Binary alloy on the square lattice, with V₁, V₂ and V₄

The infinite square lattice consists of the integer points (x, y), with metric R² = x² + y². Each site has an occupation n = 0 or 1, and H = Σ V nᵢnⱼ, counting each pair once, with couplings labelled by symmetry class. A solute atom has n = 1, and a host atom n = 0.

class | R² | example | pairs per site
1 | 1 | (0,0) to (1,0) | 2
2 | 2 | (0,0) to (1,1) | 2
4 | 5 | (0,0) to (2,1) | 4

Bound the least energy per site E₀ at each concentration θ from 0 to 1/2, for (V₁, V₂, V₄) = (−12, 9, 7), (5, −1, −1) and (4, 2, −1).

With spatial averages θ = ⟨n⟩ and P = ⟨nᵢnⱼ⟩, the energy per site is E = 2V₁P₁ + 2V₂P₂ + 4V₄P₄. An inequality that holds in every state of a small cluster can be averaged over all the cluster's symmetry images. That makes it a linear constraint on these moments in any configuration, periodic or not. Below, a, b, c, … are the values on a cluster's sites, in order, and brackets give the classes of their pairs. Coexisting domains of two structures attain the chord between their points (θ, E). Kanamori's method proves a chord to be E₀ by writing E minus the chord as a sum of nonnegative terms.

For (−12, 9, 7), E = −24P₁ + 18P₂ + 28P₄. A search of periodic cells suggests these structures, with moments (θ, P₁, P₂, P₄):
I: the pure host; (0, 0, 0, 0); E = 0
II: solute atoms only where y ≡ 0 mod 3 (3-site cell); (1/3, 1/6, 0, 0); E = −4
III: solute atoms only where y ≡ 0, 1 mod 4 (4-site cell); (1/2, 3/8, 1/4, 1/8); E = −1

On the right triangle a (0,0), b (1,0), c (0,1) [ab, ac in class 1; bc in 2], the integer N = b+c−a has ⟨N⟩ = θ and ⟨N²⟩ = 3θ − 4P₁ + 2P₂, so N(N−1) ≥ 0 gives L₁ = θ − 2P₁ + P₂ ≥ 0.
Chord I–II is exact, as E + 12θ = 12L₁ + 6P₂ + 28P₄ ≥ 0.
On the triangle a (0,0), b (2,1), c (1,2) [bc in 2; ab, ac in 4], (a+b+c−1)(a+b+c−2) ≥ 0 gives L₂ = 1 − 3θ + P₂ + 2P₄ ≥ 0.
On a (−1,−1), b (0,0), c (1,0), d (0,1) [bc, bd in 1; ab, cd in 2; ac, ad in 4], N = a−b+c+d has ⟨N⟩ = 2θ and ⟨N²⟩ = 4θ − 4P₁ + 4P₄, so N(N−1) ≥ 0 gives L₃ = θ − 2P₁ + 2P₄ ≥ 0.
Chord II–III is exact, as E − (18θ − 10) = 8L₁ + 10L₂ + 4L₃ ≥ 0.

The formation energies E − 22θ are −34/3 (II) and −12 (III). A linear program at fixed θ also bounds E₀, starting from the range that the one-site moment leaves each term alone (Fréchet's inequalities). The table gives its bound at the θ of II and III as larger clusters are admitted, and the worst gap there, relative to the 13/2 by which III beats a random arrangement with the same θ, which has E = 11/2.

θ | 1/3 | 1/2 | gap
each term alone (Fréchet) | −8 | −12 | 169%
plus L on ≤ 3 sites | −4 | −3 | 31%
plus L on ≤ 4 sites | −4 | −1 | 0

For (5, −1, −1), E = 10P₁ − 2P₂ − 4P₄. The candidates are:
I: θ = 0, E = 0
IV: solute atoms only where x − y ≡ 0 mod 3 (3-site cell); (1/3, 0, 1/6, 1/6); E = −1
V: solute atoms only where x + y ≡ 0 mod 2 (2-site √2×√2 cell); (1/2, 0, 1/2, 0); E = −1

On (0,0), (1,0), (2,1) [ab in 1; bc in 2; ac in 4], (a+b−c)(a+b−c−1) ≥ 0 gives L₄ = θ + P₁ − P₂ − P₄ ≥ 0.
On the sites of L₃, N = b+c+d−a has ⟨N⟩ = 2θ and ⟨N²⟩ = 4θ + 4P₁ − 4P₄, so N(N−1) ≥ 0 gives L₅ = θ + 2P₁ − 2P₄ ≥ 0.
Chord I–IV is exact, as E + 3θ = 2L₄ + L₅ + 6P₁ ≥ 0.
On the square a (0,0), b (1,0), c (0,1), d (1,1) [ab, ac, bd, cd in 1; ad, bc in 2], N = a+b+c+d has ⟨N⟩ = 4θ and ⟨N²⟩ = 4θ + 8P₁ + 4P₂, so (N−1)(N−2) ≥ 0 gives L₆ = 1 − 4θ + 4P₁ + 2P₂ ≥ 0.
Chord IV–V is exact, as E + 1 = 4L₄ + L₆ + 2P₁ ≥ 0.
The formation energies E − 4θ are −7/3 (IV) and −3 (V). At θ = 1/2 the linear program's bound, with Fréchet's inequalities always kept, drops from −1 to −2 without L₄ and −3/2 without L₆. No other single L matters there.

For (4, 2, −1), E = 8P₁ + 4P₂ − 4P₄. The candidates are:
I: θ = 0, E = 0
VI: solute atoms only where 2x + y ≡ 0 mod 4 (4-site cell); (1/4, 0, 0, 1/8); E = −1/2
VII: solute atoms only where 2x + y ≡ 0, 1 mod 4 (4-site cell); (1/2, 1/8, 1/4, 3/8); E = 1/2

Chord I–VI is exact, as E + 2θ = 2L₅ + 4P₁ + 4P₂ ≥ 0.
On the sites of L₂, (b+c−a)(b+c−a−1) ≥ 0 gives L₇ = θ + P₂ − 2P₄ ≥ 0.
Chord VI–VII is exact, as E − (4θ − 3/2) = L₅ + (3/2)L₆ + L₇ ≥ 0.
The formation energies E − 8θ are −5/2 (VI) and −7/2 (VII). At θ = 1/2 the linear program's bound drops from 1/2 to −1 without L₆ and 0 without L₇. No other single L matters there.

The searches whose results were kept took under 0.01 s, with candidate clusters and inequalities already listed.